Bounds on the spin states of ions of spin 1/2 and 1 joined by a ligand at 100°

The cluster has five orbitals and seven electrons, with model parameters in eV:
- ion A: orbital d₁ at ε = −3; U = 8
- ligand L: orbitals x and y at ε = −6; U = 3, J = 0.6
- ion B: orbitals d₁ and d₂ at ε = −9; U = 8, J = 1
Each atom has Σ εᵢnᵢ + U Σ nᵢ↑nᵢ↓, plus Kanamori's (U − 5J/2)nᵢnⱼ − 2J Sᵢ·Sⱼ + J(c†ᵢ↑c†ᵢ↓cⱼ↓cⱼ↑ + h.c.) for each pair of its orbitals. The hopping −t Σσ (c†ᵢσ cⱼσ + h.c.) has t = 0.61 for A(d₁)–L(x); t = −0.61 for B(d₁)–L(x); t = 0.51 for A(d₁)–L(y) and B(d₁)–L(y); t = −0.1 for A(d₁)–B(d₁).

E(S) is this finite model's lowest energy with total spin S, measured from −28 eV, the rounded minimum without hopping. Which spin is lowest, and how much of the Hilbert space does a proof need?

Bounds are rounded outwards (lower ones down, upper ones up, after a tiny safety margin that can shift even round values). Unless stated otherwise, differences and percentages come from the printed numbers.

Write n(s) for an atom with n electrons and spin s. The atomic multiplets used below are
- A: 0(0) at 0; 1(1/2) at −3; 2(0) at 2
- L: 2(1) at −10.8; 2(0) at −9.6 and −8.4; 3(1/2) at −12; 4(0) at −12
- B: 1(1/2) at −9; 2(1) at −13; 2(0) at −11; 3(1/2) at −8

Sort the states of spin S into classes by the multiplet on each atom. If a state's parts have lengths xₖ, then ⟨H⟩ ≥ Σ fₖxₖ² − 2Σ τₖₗxₖxₗ, where fₖ is class k's atomic energy and τₖₗ, for l < k, is the norm of the hopping between two classes. So this comparison matrix's lowest eigenvalue bounds E(S) from below. H also conserves the parity of the electron count in each of {A(d₁), L(x), L(y), B(d₁)} and B(d₂), so each parity sector can have its own matrix, and E(S) is at least the least of their bounds. Numerically a lowest state lies in (even, odd) for S = 1/2 and 3/2. There the matrix has 10 classes for S = 1/2 and four classes for S = 3/2.

class | A L B | f | τ to earlier rows, S = 1/2 | τ to earlier rows, S = 3/2 | x² at the bound, S = 1/2 | true weight
1 | 1(1/2) 4(0) 2(1) | 0 | – | – | 0.935 | 0.954
2 | 1(1/2) 4(0) 2(0) | 2 | – | no such state | 0.005 | <10⁻⁵
3 | 1(1/2) 3(1/2) 3(1/2) | 5 | 0.795 to 1, 0.795 to 2 | 0.795 to 1 | 0.031 | 0.022
4 | 2(0) 3(1/2) 2(1) | 5 | 0.795 to 1, 0.100 to 3 | 0.795 to 1, 0.100 to 3 | 0.026 | 0.023
5 | 2(0) 3(1/2) 2(0) | 7 | 0.795 to 2, 0.100 to 3 | no such state | 0.0003 | <10⁻⁵
6 | 0(0) 4(0) 3(1/2) | 8 | 0.122 to 1, 0.0707 to 2, 1.12 to 3 | no such state | 0.001 | 0.0001
7 | 2(0) 4(0) 1(1/2) | 9 | 0.122 to 1, 0.0707 to 2, 0.974 to 4, 0.562 to 5 | no such state | 0.001 | 0.0001
8 | 2(0) 2(1) 3(1/2) | 11.2 | 0.795 to 3, 0.398 to 4, 0.689 to 5 | 0.795 to 3, 0.795 to 4 | 0.0004 | 0.0001
9 | 2(0) 2(0) 3(1/2) | 12.4 | 0.795 to 3, 0.689 to 4, 0.398 to 5 | no such state | 0.0004 | 0.0003
10 | 2(0) 2(0) 3(1/2) | 13.6 | 0.795 to 3, 0.689 to 4, 0.398 to 5 | no such state | 0.0003 | <10⁻⁵

With their entries unrounded, the matrices' lowest eigenvalues are at least −0.28603 and −0.25086. Next, keep all states below a cut in f. Alone they give an upper bound. Keeping their coupling to the rest, whose own block is replaced by floors from its comparison matrix, gives a lower bound. For S = 1/2 the cuts keep 1, 3, 14, 24 and 32 of 40 states. The last row is a verified diagonalization, and the others took 0.1 s in all.

method | E(1/2) | E(3/2)
classes by charge alone | ≥ −0.40921 | ≥ −0.25181
classes by multiplet | ≥ −0.29624 | ≥ −0.25181
classes by multiplet and parity | ≥ −0.28603 | ≥ −0.25086
cut at 1 eV | [−0.287, 0.001] | [−0.251, 0.001]
cut at 3 eV | [−0.286, 0.001] | [−0.251, 0.001]
cut at 6 eV | [−0.24791, −0.24090] | [−0.24691, −0.24210]
cut at 10 eV | [−0.24772, −0.24313] | [−0.24691, −0.24210]
cut at 16 eV | [−0.24772, −0.24771] | [−0.24691, −0.24690]
all states | [−0.247714, −0.247713] | [−0.246905, −0.246904]

For S = 1/2 the multiplet bound in the sector shown misses the last row's upper end by 0.038317 eV, or 15% of |E(1/2)|, which measures the gain from hopping. Making the true state's couplings between classes all negative accounts for 7% of the unrounded slack; that part is interference around loops of classes. The ground state is a doublet, and the quartet is 0.808 to 0.810 meV higher. Given its upper bound, the rows down to the cut at 6 eV already exclude the other spin shown.

With every hopping scaled, the bound by multiplet and parity and a numerical eigenvector give these brackets.

factor | E(1/2) | E(3/2) | width/|E(1/2)|
0.25 | [−0.01632, −0.01596] | [−0.01586, −0.01579] | 2.3%
0.5 | [−0.0669, −0.0634] | [−0.06341, −0.06288] | 5.5%
1.5 | [−0.699, −0.538] | [−0.552, −0.539] | 30%
2 | [−1.336, −0.918] | [−0.949, −0.922] | 46%